Exactly solvable pieces for the spin-5/2 Heisenberg model on the octahedral lattice

Spins 5/2 sit on the infinite octahedral lattice (corner-sharing octahedra, as the anions of a cubic perovskite). Its 3D cell has three sites (A1 to A3), and A2(−1,0,0) is A2 shifted by (−1,0,0) cells. Each cell's twelve bonds are equivalent, with J = 1: A1–A2, A1–A2(−1,0,0), A1–A2(0,0,1), A1–A2(−1,0,1), A1–A3, A1–A3(−1,0,0), A1–A3(0,1,0), A1–A3(−1,1,0), A2–A3, A2–A3(0,1,0), A2–A3(0,0,−1), A2–A3(0,1,−1).
H = Σ J Sᵢ·Sⱼ counts each bond once, with ħ = 1. Bound the ground-state energy per site, e.

Decimal bounds are rounded outwards (lower ones down, upper ones up). Gaps and percentages come from the printed numbers.

Let c be the mean of ⟨S·S⟩ over the bonds. There are 4 bonds per site, so e = 4c. An operator inequality on a small piece, averaged over its symmetry copies, constrains c in any state. Minimizing e under such constraints gives a lower bound. A piece's sites are numbered as listed, and a sum of spins shares its letter with its quantum number.

Single bonds allow −35/4 ≤ c ≤ 25/4, so e ≥ −35, with the optimum c = −35/4.

Stars.
(a) On the eight-arm star {A1, A2, A3, A2(−1,0,0), A2(0,0,1), A3(−1,0,0), A3(0,1,0), A2(−1,0,1), A3(−1,1,0)}, K = S₂+…+S₉ and T = S₁+K give S₁·K = (1/2)T(T+1) − (1/2)K(K+1) − 35/8, with minimum −105/2 at (K, T) = (20, 35/2) (next −50 at (19, 33/2), then −95/2 at (18, 31/2)). Its eight bonds give 8c ≥ −105/2, which the last optimum's −70 violates.
By (a), e = (1/2)(8c) ≥ −105/4, now at c = −105/16.

Simplices.
(b) On the triangle {A1, A2, A3}, T = S₁+S₂+S₃ gives S₁·S₂ + S₁·S₃ + S₂·S₃ = (1/2)T(T+1) − 105/8, with minimum −51/4 at T = 1/2 (next −45/4 at 3/2, then −35/4 at 5/2). Its three bonds give 3c ≥ −51/4, which the last optimum's −315/16 violates.
By (b), e = (4/3)(3c) ≥ −17, now at c = −17/4.

Complete multipartite pieces.
(c) On the square pyramid {A1, A2, A2(0,0,1), A3, A3(0,1,0)}, K = S₂+S₃, L = S₄+S₅ and T = S₁+K+L give S₁·K + S₁·L + K·L = (1/2)T(T+1) − (1/2)L(L+1) − (1/2)K(K+1) − 35/8, with minimum −34 at (K, L, T) = (5, 5, 1/2) (next −65/2 at (5, 5, 3/2)). Its eight bonds give 8c ≥ −34, which the last optimum's −34 just meets.
They gain nothing, as c = −17/4 still satisfies the one inequality kept for these pieces.

Pieces with weighted inner bonds.
(d) On the four-triangle windmill {A1, A2, A3(0,1,0), A3, A2(0,0,1), A2(−1,0,0), A3(−1,1,0), A3(−1,0,0), A2(−1,0,1)}, K = S₂+S₃, L = S₄+S₅, M = S₆+S₇, N = S₈+S₉, P = K+L+M+N and T = S₁+P give 6S₁·P + 5S₈·S₉ + 5S₆·S₇ + 5S₄·S₅ + 5S₂·S₃ = 3T(T+1) − 3P(P+1) + (5/2)N(N+1) + (5/2)M(M+1) + (5/2)L(L+1) + (5/2)K(K+1) − 805/4, with minimum −250 at (K, L, M, N, P, T) = (2, 2, 2, 2, 8, 11/2), (2, 2, 2, 3, 9, 13/2), (2, 2, 3, 3, 10, 15/2), (2, 3, 3, 3, 11, 17/2) and (3, 3, 3, 3, 12, 19/2) (next −245), up to swapping like groups of sites. Its twelve bonds, counted with their weights, give 68c ≥ −250, which the last optimum's −289 violates.
By (d), e = (1/17)(68c) ≥ −250/17, now at c = −125/34.

Trial states give upper bounds.
Point the spins in a plane, with A1 at 0°, A2 at 120°, A3 at 240° in every cell. Then c = (25/4)cos 120°, so e ≤ −25/2 = −12.5.
Put A3 down and A1 and A2 up in every cell. Then 8 of 12 bonds are antiparallel, so c = −25/12 and e ≤ −25/3 < −8.3333.
On each antiparallel bond, with i up and j down, now apply exp(−2iθ SˣᵢSʸⱼ), and write s = sin θ, u = cos θ. These gates commute, and a partner of spin S shortens a site's mean spin by u^(2S). Summing 2S over a site's partners gives m = 20 (A1, A2) and 40 (A3). With g = uᵐ⁻¹, a gated bond's ⟨S·S⟩ is multiplied by gᵢgⱼ + s(gᵢ + gⱼ), and any other's by u^(2S) for each partner that its ends don't share:
  c = (25/12)u²⁰ − (25/6)u⁵⁸ − (25/6)su¹⁹ − (25/6)su³⁹
At s = 0.04, c ≈ −2.25306 and e ≤ −9.0122.

Each row keeps the pieces above it, except in the last column. Gaps run from the exact fractions above to the −25/2 of the coplanar state, relative to its magnitude.
pieces added | inequalities kept for these pieces (the strongest for each left side) | e ≥ | gap | e ≥ from these and single bonds
single bonds | 2 | −35.0000 | 180% | −35.0000
stars | 1 | −26.2500 | 110% | −26.2500
simplices | 1 | −17.0000 | 36% | −17.0000
complete multipartite pieces | 1 | −17.0000 | 36% | −17.0000
pieces with weighted inner bonds | 2 | −14.7059 | 18% | −14.7059
The last column also rests on:
  for complete multipartite pieces, e = (1/2)(8c) ≥ −17
Of the inequalities kept in all rows together, one isn't printed above, as no bound in the table needs it.

So −14.7059 ≤ e ≤ −12.5000.